Casimir bounds for spins 1/2 on a 9-site fragment of the face-centred cubic lattice

All 9 sites have spin s = 1/2. H = Σ J Sᵢ·Sⱼ over 18 bonds:
J = 1 on 1–2, 1–3, 1–4, 2–4, 2–6, 2–8, 3–4, 3–7, 3–8, 4–8, 5–6, 5–7, 5–9, 6–8, 6–9, 7–8, 7–9, 8–9
Bound E₀, the lowest of its 512 energies, by splitting H into solvable pieces.

Bounds are rounded outwards (lower ones down, upper ones up). Gaps, the slack and its shares come from the printed numbers.

If H is a sum of pieces, E₀ is at least the sum of their lowest eigenvalues. S(A) sums the spins on the sites A, so S(A)² = Σ s(s+1) + 2Σ Sᵢ·Sⱼ. Two such spins of sizes a and b, coupled to c (written a ⊗ b → c), have S(A)·S(B) = [c(c+1) − a(a+1) − b(b+1)]/2. Images are under the 4 symmetries generated by (2 3)(6 7) and (1 5)(2 6)(3 7)(4 9).

Minimizing each bond, E₀ ≥ −18×(1/2)×(1/2 + 1) = −13.5. That would need S₈·S(2,3,4,6,7,9) = −6×0.75 = −4.5, below its minimum −2.

A star is a site with some of its neighbours. A linear program shares the couplings among stars:
  0.5 S₈·S(2,3,4,6,7,9) ≥ −0.5×(1/2)×(3 + 1) = −1
  0.5 S₂·S(1,4,6,8) ≥ −0.5×(1/2)×(2 + 1) = −0.75; likewise S₃·S(1,4,7,8), S₆·S(2,5,8,9) and S₇·S(3,5,8,9)
  0.5 S₄·S(1,2,3,8) ≥ −0.5×(1/2)×(2 + 1) = −0.75; likewise S₉·S(5,6,7,8)
  0.5 S₁·S(2,3,4) ≥ −0.5×(1/2)×(3/2 + 1) = −0.625; likewise S₅·S(6,7,9)
Pairs in several pieces get their full J: 2×0.5 = 1 on 1–2, 1–4, 2–4, 2–6, 2–8, 4–8 (and pairs equivalent by symmetry). So E₀ ≥ −1 − 4×0.75 − 2×0.75 − 2×0.625 = −6.75. No weights do better: ⟨Sᵢ·Sⱼ⟩ = −0.25 on 1–2, 1–3, 2–4, 3–4, 4–8, 5–6, 5–7, 6–9, 7–9, 8–9; −0.75 on 1–4, 5–9; −0.625 on 2–6, 3–7; −0.375 on 2–8, 3–8, 6–8, 7–8 obeys all such inequalities at this energy. But it makes S(2,6,8)² = 2.25 + 2×(−0.625 − 2×0.375) = −0.5, below its minimum 0.75.

Adding triangles:
  0.25 S₁·S(2,3) ≥ −0.25×(1/2)×(1 + 1) = −0.25; likewise S₅·S(6,7)
  0.25 S(1,2,4)² ≥ 0.25×(1/2)×(3/2) = 0.1875; likewise S(1,3,4)², S(5,6,9)² and S(5,7,9)²
  0.25 S₂·S(1,6) ≥ −0.25×(1/2)×(1 + 1) = −0.25; likewise S₃·S(1,7), S₆·S(2,5) and S₇·S(3,5)
  0.25 S(2,4,8)² ≥ 0.25×(1/2)×(3/2) = 0.1875; likewise S(3,4,8)², S(6,8,9)² and S(7,8,9)²
  0.25 S(2,6,8)² ≥ 0.25×(1/2)×(3/2) = 0.1875; likewise S(3,7,8)²
Pairs in several pieces get their full J: 0.5 + 2×0.25 = 1 on 1–2, 2–6; 2×0.5 = 1 on 1–4, 2–4, 2–8, 4–8 (and pairs equivalent by symmetry). Subtract the squares' s(s+1) terms, 7.5×0.75 = 5.625. So E₀ ≥ −2×0.25 + 4×0.1875 − 4×0.25 + 4×0.1875 + 2×0.1875 − 5.625 = −5.25. Bicliques such as S(1,8)·S(2,3,4) gain nothing.

S(A)², S(B)² and S(A)·S(B) commute, so mixed pieces are solvable too, bonded or not:
  0.45 S(4,8,9)·S(1,2,3,5,6,7) + 0.286 S(4,8,9)² + 0.25 S(1,2,3,5,6,7)² is least at 1/2 ⊗ 0 → 1/2: 0.45×0 + 0.286×0.75 + 0.25×0 = 0.2145
  0.4 S₈·S(2,3,4,6,7,9) + 0.086 S(2,3,4,6,7,9)² is least at 1/2 ⊗ 1 → 1/2: 0.4×(−1) + 0.086×2 = −0.228
  −0.076 S₁·S(5…9) + 0.014 S(5…9)² is least at 1/2 ⊗ 1/2 → 1: −0.076×0.25 + 0.014×0.75 = −0.0085 [2 images]
  −0.244 S₁·S(5,6,7,8) + 0.061 S(5,6,7,8)² is least at 1/2 ⊗ 1 → 3/2: −0.244×0.5 + 0.061×2 = 0 [2 images]
  −0.336 S₂·S(3,5,7,9) + 0.082 S(3,5,7,9)² is least at 1/2 ⊗ 1 → 3/2: −0.336×0.5 + 0.082×2 = −0.004 [4 images]
  −0.372 S₄·S(5,6,7,9) + 0.093 S(5,6,7,9)² is least at 1/2 ⊗ 1 → 3/2: −0.372×0.5 + 0.093×2 = 0 [2 images]
  −0.008 S(1,4)·S(6,7) + 0.004 S(1,4)² − 0.168 S(6,7)² is least at 1 ⊗ 1 → 2: −0.008×1 + 0.004×2 − 0.168×2 = −0.336 [2 images]
  −0.28 S₈·S(1,5) + 0.07 S(1,5)² is least at 1/2 ⊗ 1 → 3/2: −0.28×0.5 + 0.07×2 = 0
  −0.002 S₁·S₉ ≥ −0.002×(1/2)×(1/2) = −0.0005; likewise S₄·S₅
  −0.07 S₂·S₉ ≥ −0.07×(1/2)×(1/2) = −0.0175; likewise S₃·S₉, S₄·S₆ and S₄·S₇
Pairs in several pieces get their full J: 0.5 + 0.186 + 0.164 + 0.122 + 0.028 = 1 on 1–2; 0.45 + 0.186 + 2×0.164 + 0.028 + 0.008 = 1 on 1–4; 0.5 + 0.14 − 2×0.076 − 2×0.244 = 0 on 1–5; 0.5 + 0.164 − 0.008 − 0.076 − 0.244 − 0.336 = 0 on 1–6; 0.45 + 0.122 + 0.028 − 0.076 − 0.244 − 0.28 = 0 on 1–8; 0.45 − 0.002 − 0.076 − 0.372 = 0 on 1–9; 0.5 + 0.186 + 0.172 + 0.122 + 0.028 − 3×0.336 = 0 on 2–3; 0.45 + 0.186 + 0.172 + 0.164 + 0.028 = 1 on 2–4; 0.5 + 0.172 + 2×0.164 = 1 on 2–6; 0.5 + 0.172 − 2×0.336 = 0 on 2–7; 0.45 + 0.4 + 0.122 + 0.028 = 1 on 2–8; 0.45 + 0.172 + 0.164 − 0.008 − 0.07 − 0.336 − 0.372 = 0 on 2–9; 0.572 + 0.4 + 0.028 = 1 on 4–8; 0.572 + 0.172 − 2×0.372 = 0 on 4–9 (and pairs equivalent by symmetry). Subtract the squares' s(s+1) terms, 5.042×0.75 = 3.7815. So E₀ ≥ 0.2145 − 0.228 − 2×0.0085 − 4×0.004 − 2×0.336 − 2×0.0005 − 4×0.0175 − 3.7815 = −4.571.

Any state's mean energy bounds E₀ from above. A collinear state with 2, 3, 5, 8 down frustrates 1–4, 2–8, 3–8, 6–9, 7–9 and gives −13×0.25 + 5×0.25 = −2. In a coupled state Sᵢ acts as gᵢS(A) (projection theorem), with g = 1 at first. Joining A to B adds the energy K times the product S(A)·S(B), where K = Σ J gᵢgⱼ over the bonds between them:
  Align S(1,8) to 1: g = 1/2.
  Align S(2,3) to 1: g = 1/2.
  Align S(5,9) to 1: g = 1/2, inner bonds 1×0.25 = 0.25.
  Align S(6,7) to 1: g = 1/2.
  S(1,8) with S(2,3), 1 ⊗ 1 → 1: product (2 − 2 − 2)/2 = −1, K = 4×1×(1/2)×(1/2) = 1, energy −1; g scales by 1/2 and 1/2.
  S(1,2,3,8) with S₄, 1 ⊗ 1/2 → 1/2: product (0.75 − 2 − 0.75)/2 = −1, K = 4×1×(1/4) = 1, energy −1; g scales by (2 − 1)/0.75 = 4/3 and −1/3.
  S(1,2,3,4,8) with S(5,9), 1/2 ⊗ 1 → 3/2: product (3.75 − 0.75 − 2)/2 = 0.5, K = 1×(1/3)×(1/2) = 1/6, energy 1/12; g scales by (0.75 + 0.5)/3.75 = 1/3 and 2/3.
  S(1…5,8,9) with S(6,7), 3/2 ⊗ 1 → 1/2: product (0.75 − 3.75 − 2)/2 = −2.5, K = 4×1×(1/9)×(1/2) + 4×1×(1/3)×(1/2) = 8/9, energy −20/9.
So E₀ ≤ 0.25 − 2×1 + 1/12 − 20/9 = −35/9, with S = 1/2.

method | certified E₀ | relative gap to −4.1714
18 bonds | ≥ −13.5000 | 224%
+ 131 stars | ≥ −6.7500 | 62%
+ 10 triangles | ≥ −5.2500 | 26%
+ 18 bicliques | ≥ −5.2500 | 26%
21 pieces as above | ≥ −4.5710 | 9.6%
best mixed pieces found (0.1 s) | ≥ −4.4904 | 7.6%
SDP, ⟨O†O⟩ ≥ 0 for O linear in the spins (14 moments, <0.1 s) | ≥ −7.2425 | 74%
SDP, O quadratic (127 moments, 0.1 s) | ≥ −4.3964 | 5.4%
collinear | ≤ −2.0000 | 52%
coupled | ≤ −3.8888 | 6.8%
diagonalization (blocks ≤ 48, <0.1 s) | −4.1715 to −4.1714 | 0

Uncertified ⟨Sᵢ·Sⱼ⟩, averaged over images, in the ground state (coupled state in brackets): −0.456 (−0.333) on 1–2, −0.051 (0.000) on 1–4, −0.084 (−0.333) on 2–4, −0.331 (−0.139) on 2–6, −0.121 (−0.194) on 2–8, −0.382 (−0.083) on 4–8. The last split's slack, −4.1714 + 4.571 = 0.3996, divides among its pieces by how far their means in that state (from unrounded correlations) exceed their minima:
piece | mean | minimum | share with images
−0.336 S₂·S(3,5,7,9) + 0.082 S(3,5,7,9)² | 0.0305 | −0.004 | 35%
0.4 S₈·S(2,3,4,6,7,9) + 0.086 S(2,3,4,6,7,9)² | −0.146 | −0.228 | 21%
−0.244 S₁·S(5,6,7,8) + 0.061 S(5,6,7,8)² | 0.024 | 0 | 12%
−0.07 S₂·S₉ | −0.0110 | −0.0175 | 7%
−0.076 S₁·S(5…9) + 0.014 S(5…9)² | 0.004 | −0.0085 | 6%
−0.372 S₄·S(5,6,7,9) + 0.093 S(5,6,7,9)² | 0.012 | 0 | 6%
0.45 S(4,8,9)·S(1,2,3,5,6,7) + 0.286 S(4,8,9)² + 0.25 S(1,2,3,5,6,7)² | 0.234 | 0.2145 | 5%
−0.008 S(1,4)·S(6,7) + 0.004 S(1,4)² − 0.168 S(6,7)² | −0.3265 | −0.336 | 5%
−0.28 S₈·S(1,5) + 0.07 S(1,5)² | 0.016 | 0 | 4%
−0.002 S₁·S₉ | 0.0003 | −0.0005 | <0.5%
Rounding makes the shares total 101%.

Diagonalization finds S = 1/2 for the ground state. It puts other total spins, led by 3/2, above −3.1894, so at least 0.982 higher.